Certified correlations of the spin-(½, ½, 3/2, ½) Heisenberg AB₃ chain

Each cell n ∈ ℤ has spins aₙ, bₙ, cₙ and dₙ of lengths ½, ½, 3/2 and ½ (ħ = 1), and

H = Σₙ [aₙ·bₙ + aₙ·cₙ + aₙ·dₙ + bₙ·aₙ₊₁ + cₙ·aₙ₊₁ + dₙ·aₙ₊₁].

Bound the mean of O = aₙ·cₙ, averaged over n, in every ground state, and then other correlations.

Bounds are rounded outwards (lower ones down, upper ones up). Widths come from the printed bounds.

The spectrum of O runs from −1.25 to 0.75. A matrix-product state of bond dimension χ = 32 has energy at most U = −2.9787 per cell. A ground state of H is a trial state for H + tΣₙO, so if that operator's energy is at least L(t), then t⟨O⟩ ≥ L(t) − U.

For t = 0.5, that operator is the sum of the translates of

K = a₂·b₂ + 1.5 a₂·c₂ + a₂·d₂ + b₁·a₂ + c₁·a₂ + d₁·a₂.

The lowest sectors of K begin at −2.529 for total spin 5/2, −2.997 for 7/2 and −(5 + 2√130)/8 ≈ −3.4754 for 9/2. So ⟨O⟩ ≥ (−3.476 + 2.9787)/0.5 ≥ −0.995.

For t = −0.5, take

K = a₂·b₂ + 0.5 a₂·c₂ + a₂·d₂ + b₁·a₂ + c₁·a₂ + d₁·a₂.

The lowest sectors of K begin at −2.071 for total spin 5/2, −2.311 for 7/2 and −(3 + 2√78)/8 ≈ −2.583 for 9/2. So ⟨O⟩ ≤ (−2.583 + 2.9787)/(−0.5) ≤ −0.791.

Averaged over translations, any state's density matrix on the consecutive sites b₁, c₁, d₁, a₂, b₂, c₂, d₂, a₃, b₃ (written b₁…b₃) has equal marginals on its first and last five spins. Minimizing the energy over all such matrices, at round values of t picked with hindsight from the optimization below, gives:

t | L(t) | ⟨O⟩
−1 | −2.237 | ≤ −0.741
−0.5 | −2.578 | ≤ −0.801
−0.2 | −2.8200 | ≤ −0.793
0.2 | −3.1785 | ≥ −0.999
0.5 | −3.468 | ≥ −0.979
1 | −3.980 | ≥ −1.002

With t optimized for each side, and shown rounded, the interval closes as follows. Each row rests on separate certificates, which are not printed. At infinite t, H drops out, which leaves a bound on O alone, such as an end of its spectrum. Widths are fractions of the operator's spectral range.

best cluster tried of each length, by L(0) | L(0) | best t (lower, upper) | ⟨O⟩ | width | time
a₁…a₂ | −3.50001 | ∞, −1.149 | −1.25 to −0.323 | 46% | 0.4 s
a₁…b₂ | −3.441 | ∞, −1.037 | −1.25 to −0.428 | 41% | 0.1 s
b₁…d₂ | −3.00001 | 0.49, −0.40 | −0.992 to −0.798 | 9.7% | 0.3 s
a₁…d₂ | −3.00001 | 0.506, −0.40 | −0.990 to −0.798 | 9.6% | 0.6 s
b₁…b₃ | −2.995 | 0.42, −0.35 | −0.978 to −0.809 | 8.5% | 1 s

Without any U, b₁…b₃ allows −1.25 to 0.75; with U = −2.49999 (χ = 1), −1.222 to −0.324; with U = −2.884 (χ = 2), −1.089 to −0.653.

The same method bounds other means. The last two columns, from the density matrix that gives L(0) and from the trial state, are uncertified.

operator | spectral range | proved on b₁…b₃ | width | at L(0) | trial state
aₙ·bₙ | 1 | −0.352 to −0.242 | 11% | −0.297 | −0.298
aₙ·cₙ | 2 | −0.978 to −0.809 | 8.5% | −0.897 | −0.894
bₙ·cₙ | 2 | 0.707 to 0.75 | 2.2% | 0.746 | 0.750
bₙ·dₙ | 1 | 0.228 to 0.25 | 2.2% | 0.249 | 0.250
dₙ·bₙ₊₁ | 1 | 0.222 to 0.25 | 2.8% | 0.246 | 0.242
cₙ·bₙ₊₁ | 2 | 0.684 to 0.75 | 3.3% | 0.739 | 0.727
aₙ·aₙ₊₁ | 1 | 0.190 to 0.25 | 6.0% | 0.246 | 0.213
cₙ·cₙ₊₁ | 6 | 2.142 to 2.25 | 1.8% | 2.245 | 2.180
aₙ·bₙ₊₁ | 1 | −0.266 to −0.162 | 10% | −0.214 | −0.206

These averages over n have consequences. The spins aₙ and cₙ are entangled for at least some n, as −0.809 < −0.75, the limit for separable states.